Free energy of an eight-vertex model on the square lattice

Each edge of the infinite square lattice is empty (0) or carries a bond (1). A vertex has Boltzmann weight 1 with no bond or two bonds at a right angle; 3 with two bonds in line or four bonds; and is otherwise forbidden. Bound κ = lim Z^(1/N), where Z sums these weights on a rectangle of N vertices, with the outgoing edges free. The free energy per vertex is −kT ln κ.

Bounds are rounded outwards (lower ones down, upper ones up), and the gaps between them come from the printed numbers.

Let λₙ and μₙ be the growth factors of Z per row on an open strip and on a cylinder, with rows of n vertices. Building Z column by column instead uses a matrix S that is symmetric, because the weights are mirror symmetric. Rayleigh's principle for S, with half of a strip as trial vector, gives κ^(n−m) ≥ λₙ/λₘ for even m < n, and tr Sⁿ gives κⁿ ≤ μₙ for even n (Calkin–Wilf).

Each growth factor is the top eigenvalue of a transfer matrix T, in which a row stands for the n edges that lead to the next. Rows equivalent under spatial symmetry form one class. Entry (i, j) sums the weights of all rows of class j that can follow one of class i. Rows that are forbidden, or that nothing can follow, are left out.

With no vertices a row is one free edge, so λ₀ = 2.
Strip of 1, on 0, 1: T = [4 2; 2 6], so λ₁ = 5 + √5 ≈ 7.2361.
Strip of 2, on 00, 01, 11: T = [10 8 2; 4 14 6; 2 12 18] has the characteristic factor x³ − 42x² + 464x − 1360, so λ₂ ≈ 26.349.
Cylinder of 2, joined both ways round, on 00, 01, 11: T = [10 0 2; 0 14 0; 2 0 18] has the characteristic factor x² − 28x + 176, so μ₂ = 14 + 2√5 ≈ 18.472.
Strip of 3, on 000, 001, 010, 011, 101, 111: T = [28 20 6 8 4 2; 10 34 4 14 12 6; 6 8 30 24 2 6; 4 14 12 42 6 18; 4 24 2 12 36 18; 2 12 6 36 18 54] maps (14, 20, 19, 29, 29, 46) to (1346, 1926, 1844, 2784, 2794, 4432), so 2784/29 ≤ λ₃ ≤ 1844/19. Numerically, λ₃ ≈ 96.280.
Cylinder of 3, on 000, 001, 011, 111: T = [28 0 12 0; 0 38 0 6; 4 0 48 0; 0 18 0 54] has the characteristic factor x² − 92x + 1944, so μ₃ = 46 + 2√43 ≈ 59.115.
Strip of 4, on 0000, 0001, 0010, 0011, 0101, 0110, 0111, 1001, 1011, 1111: T = [82 56 24 20 12 10 8 10 8 2; 28 94 16 34 22 4 14 30 24 6; 12 16 94 34 34 18 24 4 14 6; 10 34 34 92 24 12 42 12 42 18; 6 22 34 24 92 12 42 12 42 18; 10 8 36 24 24 90 72 2 12 18; 4 14 24 42 42 36 126 6 36 54; 10 60 8 24 24 2 12 90 72 18; 4 24 14 42 42 6 36 36 126 54; 2 12 12 36 36 18 108 18 108 162] maps (12, 17, 16, 24, 23, 22, 34, 24, 34, 54) to (4188, 5936, 5626, 8382, 8062, 7816, 12004, 8428, 12074, 19032), so 4188/12 ≤ λ₄ ≤ 7816/22. Numerically, λ₄ ≈ 352.44.
Cylinder of 4, on 0000, 0001, 0011, 0101, 0111, 1111: T = [82 0 40 12 0 2; 0 110 0 0 38 0; 10 0 116 24 0 18; 6 0 48 92 0 18; 0 38 0 0 162 0; 2 0 72 36 0 162] has the characteristic factor x⁴ − 452x³ + 71136x² − 4687168x + 110433536, so μ₄ ≈ 198.33.

Each eigenvalue lies between a Rayleigh quotient and the largest ratio (Tv)ᵢ/vᵢ of a positive vector (Collatz–Wielandt), and what follows uses those enclosures unrounded, or the exact values. The table skips some odd n, takes the best m, and gives the least gap so far in ln κ over the estimated entropy, Δ ≈ 0.50 per vertex.
n | m | κ ≥ | κ ≤ | gap/Δ | time
1 | 0 | 3.6180 | – | – | <0.01 s
2 | 0 | 3.6296 | 4.2980 | 34% | <0.01 s
3 | 2 | 3.6539 | – | 32% | <0.01 s
4 | 2 | 3.6572 | 3.7528 | 5.2% | <0.01 s
5 | 4 | 3.6638 | – | 4.8% | <0.01 s
6 | 4 | 3.6646 | 3.6798 | 0.83% | <0.01 s
8 | 6 | 3.6665 | 3.6693 | 0.15% | <0.01 s
10 | 8 | 3.66697 | 3.66753 | 0.031% | 0.02 s
12 | 10 | 3.66709 | 3.66721 | 0.0065% | 0.05 s
14 | 12 | 3.667118 | 3.667144 | 0.0014% | 0.2 s
16 | 14 | 3.6671254 | 3.6671312 | 0.00032% | 0.7 s

The trial vector may also weight the states 0, 1 along each side of the strip: (2, 3) lifts √(λ₂/λ₀) from 3.6296 to 3.6657, and (2, 3) lifts √(λ₄/λ₂) from 3.65725 to 3.66681.

Altogether 1.2994080 ≤ ln κ ≤ 1.2994097. With all weights raised to the powers 1 ∓ 0.005, μ₁₆ gives κ ≤ 3.6525205 and κ ≤ 3.6818324. As ln κ is convex in that power, chords to κ ≥ 3.6671254 bound its slope, the mean log weight per vertex: 0.7981 ≤ ⟨ln w⟩ ≤ 0.8005. So the entropy has 0.4989 ≤ ln κ − ⟨ln w⟩ ≤ 0.5014.